Ground-state bootstrap of an anharmonic well in a magnetic field

A spinless particle of unit mass and charge moves in ℝ³, with ħ = 1, in a uniform field B = 3 along z. H = ½(p − A)² + V, with A = ½B(−y, x, 0) and
  V = 0.5(x² − 1)² + 0.5y² + 0.5x²y² + 0.25(z − x²/4)².
Bound the ground energy E₀ on both sides.

Bounds, including those on trial energies, are rounded outwards (lower ones down, upper ones up). Widths, growth factors and percentages come from the printed numbers, and keep two significant digits.

Expanded,
  H = 0.5p_x² + 0.5p_y² + 0.5p_z² − 1.5xp_y + 1.5yp_x + 0.515625x⁴ + 0.5x²y² − 0.125x²z + 0.125x² + 1.625y² + 0.25z² + 0.5.
Means are averaged over the symmetries (x, y) → (−x, −y); y → −y with complex conjugation. The equations of motion are
  i[H, x] = p_x + 1.5y
  i[H, y] = p_y − 1.5x
  i[H, z] = p_z
  i[H, p_x] = 1.5p_y − 2.0625x³ − xy² + 0.25xz − 0.25x
  i[H, p_y] = −1.5p_x − x²y − 3.25y
  i[H, p_z] = 0.125x² − 0.5z
and stationarity gives
  O = xy: ⟨xp_y⟩ + ⟨yp_x⟩ − 1.5⟨x²⟩ + 1.5⟨y²⟩ = 0
  O = xp_x: (16⟨p_x²⟩ + 24⟨xp_y⟩ + 24⟨yp_x⟩ − 33⟨x⁴⟩ − 16⟨x²y²⟩ + 4⟨x²z⟩ − 4⟨x²⟩)/16 = 0
  O = yp_y: ⟨p_y²⟩ − 1.5⟨xp_y⟩ − 1.5⟨yp_x⟩ − ⟨x²y²⟩ − 3.25⟨y²⟩ = 0
  O = zp_z: ⟨p_z²⟩ + 0.125⟨x²z⟩ − 0.5⟨z²⟩ = 0
No operator lowers the ground energy, so ⟨O†[H, O]⟩ ≥ 0:
  O = x − iy: −⟨xp_y⟩ + ⟨yp_x⟩ + 1.5⟨x²⟩ + 1.5⟨y²⟩ + 1 ≥ 0
  O = p_x + ip_y: (−48⟨p_x²⟩ − 48⟨p_y²⟩ + 66⟨x³p_y⟩ − 32⟨x²yp_x⟩ + 32⟨xy²p_y⟩ − 8⟨xzp_y⟩ + 8⟨xp_y⟩ − 104⟨yp_x⟩ + 115⟨x²⟩ + 16⟨y²⟩ − 4⟨z⟩ + 56)/32 ≥ 0
  O = p_x − ip_y: (48⟨p_x²⟩ + 48⟨p_y²⟩ − 66⟨x³p_y⟩ + 32⟨x²yp_x⟩ − 32⟨xy²p_y⟩ + 8⟨xzp_y⟩ − 8⟨xp_y⟩ + 104⟨yp_x⟩ + 115⟨x²⟩ + 16⟨y²⟩ − 4⟨z⟩ + 56)/32 ≥ 0
  O = p_x − ix: (−32⟨p_x²⟩ + 48⟨xp_y⟩ − 48⟨yp_x⟩ − 66⟨x⁴⟩ − 32⟨x²y²⟩ + 8⟨x²z⟩ + 91⟨x²⟩ + 16⟨y²⟩ − 4⟨z⟩ + 20)/32 ≥ 0
  O = p_z − iz: −⟨p_z²⟩ + 0.125⟨x²z⟩ − 0.5⟨z²⟩ + 0.75 ≥ 0
Products of x and p are Weyl-ordered.

The lowest Landau level and V ≥ 0 give E₀ ≥ 1.5. With mixed moments, H equals 1.92 + 0.5x²y² + Σ v†Gv, where the positive pivots of G's Gaussian elimination show that it is a sum of squares:
  v = (ip_z, z, x², 1), G = [0.5, 0.3516, −0.0879, 0; 0.3516, 0.25, −0.0625, 0; −0.0879, −0.0625, 0.515625, −0.509; 0, 0, −0.509, 0.5417], pivots ≈ 0.50, 0.0028, 0.50, 0.024
    v†Gv = 0.5p_z² + 0.515625x⁴ − 0.125x²z − 1.018x² + 0.25z² + 0.1901
  v = (p_y, ip_x, iy, x), G = [0.5, −0.4647, −0.8796, −0.75; −0.4647, 0.5, 0.75, 0.7305; −0.8796, 0.75, 1.625, 1.286; −0.75, 0.7305, 1.286, 1.143], pivots ≈ 0.50, 0.068, 0.011, 0.0016
    v†Gv = 0.5p_x² + 0.5p_y² − 1.5xp_y + 1.5yp_x + 1.143x² + 1.625y² − 1.6101
So E₀ ≥ 1.92.

By themselves, squares O†O with O above weight 2 add nothing, since their leading terms can't cancel. They count in the rows that impose both ⟨O†O⟩ ≥ 0 and ⟨O†[H, O]⟩ ≥ 0. The weights are 1 for x and y and 2 for z and each momentum. The table has the least and greatest ⟨H⟩ that the constraints allow, for all O up to a weight, from exactly checked semidefinite duals. The width between them is relative to E₀ − min V ≈ 2.35.

constraints | free moments | lower | upper | width | seconds
squares only | 15 | 1.94 | none | — | 0.06
both, weight 2 | 12 | 1.94 | 2.49 | 0.23 | 0.1
both, weight 3 | 34 | 2.3401 | 2.395 | 0.023 | 0.3
both, weight 4 | 69 | 2.3469985 | 2.347084 | 3.6×10⁻⁵ | 2
both, weight 5 | 146 | 2.34700657 | 2.34700670 | 5.5×10⁻⁸ | 17

A trial state with 24 oscillator states a mode gives E₀ ≤ 2.34700659. With constraints left out at weight 4, each bound's distance from the opposite end of the best interval, [2.34700657, 2.34700659], grows by the factor in brackets:

restriction | lower | upper
momenta appear in no product | 2.313 (×4200) | 2.429 (×1100)
no product of two momenta | 2.34681 (×24) | 2.3512 (×54)
no O above weight 2 mixes variables | 2.330 (×2100) | 2.396 (×630)
⟨O†[H, O]⟩ ≥ 0 only to weight 3, stationarity kept | 2.3430 (×500) | 2.393 (×590)
⟨O†O⟩ only to weight 3 | 2.34683 (×22) | 2.3526 (×72)

With ⟨H⟩ at most the trial state's energy, the constraints bound other means, beside uncertified values.

mean of | certified at weight 4 | an optimum with squares only
L = xp_y − yp_x | [0.13315, 0.13348] | 0.87
x² + y² | [0.65647, 0.65666] | 1.20
x² − y² | [0.22926, 0.22944] | 0.83
(x² + y²)² | [0.82030, 0.82068] | not fixed

The trial states (x + iy)ᵐ exp(−(x² + y²)/4v − z²/2.84) have energies
  m = 0: 0.25/v + 24241/28400 + 1.75v + 2.046875v² ≤ 2.396 at v = 0.29
  m = 1: 0.5/v − 18359/28400 + 3.5v + 6.140625v² ≤ 2.599 at v = 0.27
At B = 0, weight 4 and a trial state put the ground energy in [1.547279, 1.547298], so the diamagnetic shift is in [0.7997085, 0.7997276]. Keeping the zero-field state adds B²⟨x² + y²⟩/8 ≈ 1.063, which is 33% above the shift's upper bound. In other fields, at weight 4:

B | E₀ | ⟨xp_y − yp_x⟩
1.5 | [1.787153, 1.787235] | [0.0254, 0.0258]
4.5 | [3.0181, 3.0221] | [0.467, 0.521]
6 | [3.7152, 3.7225] | [1.14, 1.38]